Two bosons on a ring with a lattice of two wells

Two bosons (ħ = m = 1) move in the continuum on a ring of circumference 12, with −6 ≤ x ≤ 6, in the potential v(x) = −cos(πx/3). They have the Rydberg-dressed repulsion w(r) = 2/[1 + (r/2)⁶] along the chord r = (12/π)|sin(πΔx/12)|. E is the lowest level without flux. What does a flux Φ of half a quantum do?

Bounds, including those on w and one-particle levels, are rounded outwards (lower ones down, upper ones up). Tabulated gaps come from the printed numbers.

The lowest one-particle levels are:
Φ | orbital | free wavenumber | energy to first order in v | certified at least
0 | 1 | 0 | 0 + 0 | −0.5156
0 | 2, 3 | ±(1/6)π | 0.1371 + 0 ± 0.5000 | −0.5117, 0.3321
0 | 4, 5 | ±(1/3)π | 0.5483 + 0 ± 0 | 0.4041, 0.9004
½ | 1, 2 | ±(1/12)π | 0.0343 + 0 ± 0 | −0.5136, −0.5136
Dropping w gives E ≥ −2 × 0.5156 = −1.0312, and w ≥ w(12/π) ≥ 0.040 raises that to −0.9912.

A preliminary trial state gives E ≤ −0.97. Bazley's inequality w ≥ P[P(w + c)⁻¹P]⁻¹P − c holds for any projection P and shift c > 0. If P keeps the orbital products with energy under the cutoff −0.97 + c, all others stay at or above −0.97, and a finite matrix gives the bound. For the orbitals (1,1) alone, ⟨w⟩ ≈ 0.951 would become 1/0.8656 − 0.7 ≈ 0.455 at c = 0.7. The cutoff −0.27 keeps (1,1), (1,2) and (2,2), where 1/(w + 0.7) ≈ [[0.866, 0, −0.461], [0, 0.405, 0], [−0.461, 0, 0.865]]. From unrounded entries and orbital energies, H becomes [[−0.1189, 0, 0.8587], [0, 0.7446, 0], [0.8587, 0, −0.1092]], which gives −0.973. The final trial state's main configurations in the first eight orbitals have these uncertified weights.
orbitals | energy | in that matrix's lowest state | in the final trial state
(1,1) | −2 × 0.5156 = −1.0312 | 0.5028 | 0.5028
(2,2) | −2 × 0.5117 = −1.0234 | 0.4972 | 0.4967
(1,5) | −0.5156 + 0.9004 = 0.3848 | left out | 0.0003
all others | – | under 0.0005 | 0.0002

Rayleigh–Ritz gives upper bounds, and gaps are relative to w's effect, 0.0593.
c | cutoff | states | lower | upper | gap | time
0.7 | −0.27 | 3 | −0.9728 | −0.9708 | 3.4% | 50 ms
1.5 | 0.53 | 9 | −0.97206 | −0.97135 | 1.2% | 50 ms
3 | 2.03 | 27 | −0.971955 | −0.971900 | 0.093% | 50 ms
10 | 9.03 | 110 | −0.9719453 | −0.9719443 | 0.0017% | 70 ms
At the fixed cutoff 2.03, c = 0.15 gives −0.972113, c = 1.5 gives −0.971988, c = 3 gives −0.971955 and c = 3.3 gives only the omitted states' 2.03 − 3.3 = −1.27. Altogether −0.9719453 ≤ E ≤ −0.9719443. Even without w, the enclosures of the orbital energies would leave a gap of 5.5×10⁻⁷.

The same method encloses the other state.
state | bound without w | main orbitals and weight | lower | upper | minus E
lowest level at Φ = ½ | −1.0272 | degenerate | −0.9719311 | −0.9719300 | [0.0000132, 0.0000153]
The flux raises the ground state by between 0.0000132 and 0.0000153.

Other repulsions give:
w | ground state at Φ = 0 | at Φ = ½ | shift
0.2/[1 + (r/2)⁶] | [−1.02161, −1.02160] | [−1.02154, −1.02152] | [0.00006, 0.00009]
0.5/[1 + (r/2)⁶] | [−1.01319, −1.01318] | [−1.01316, −1.01314] | [0.00002, 0.00005]
1/[1 + (r/2)⁶] | [−0.99932, −0.99931] | [−0.99930, −0.99929] | [0.00001, 0.00003]
3/[1 + (r/2)⁶] | [−0.94493, −0.94492] | [−0.94492, −0.94490] | [0.00000, 0.00003]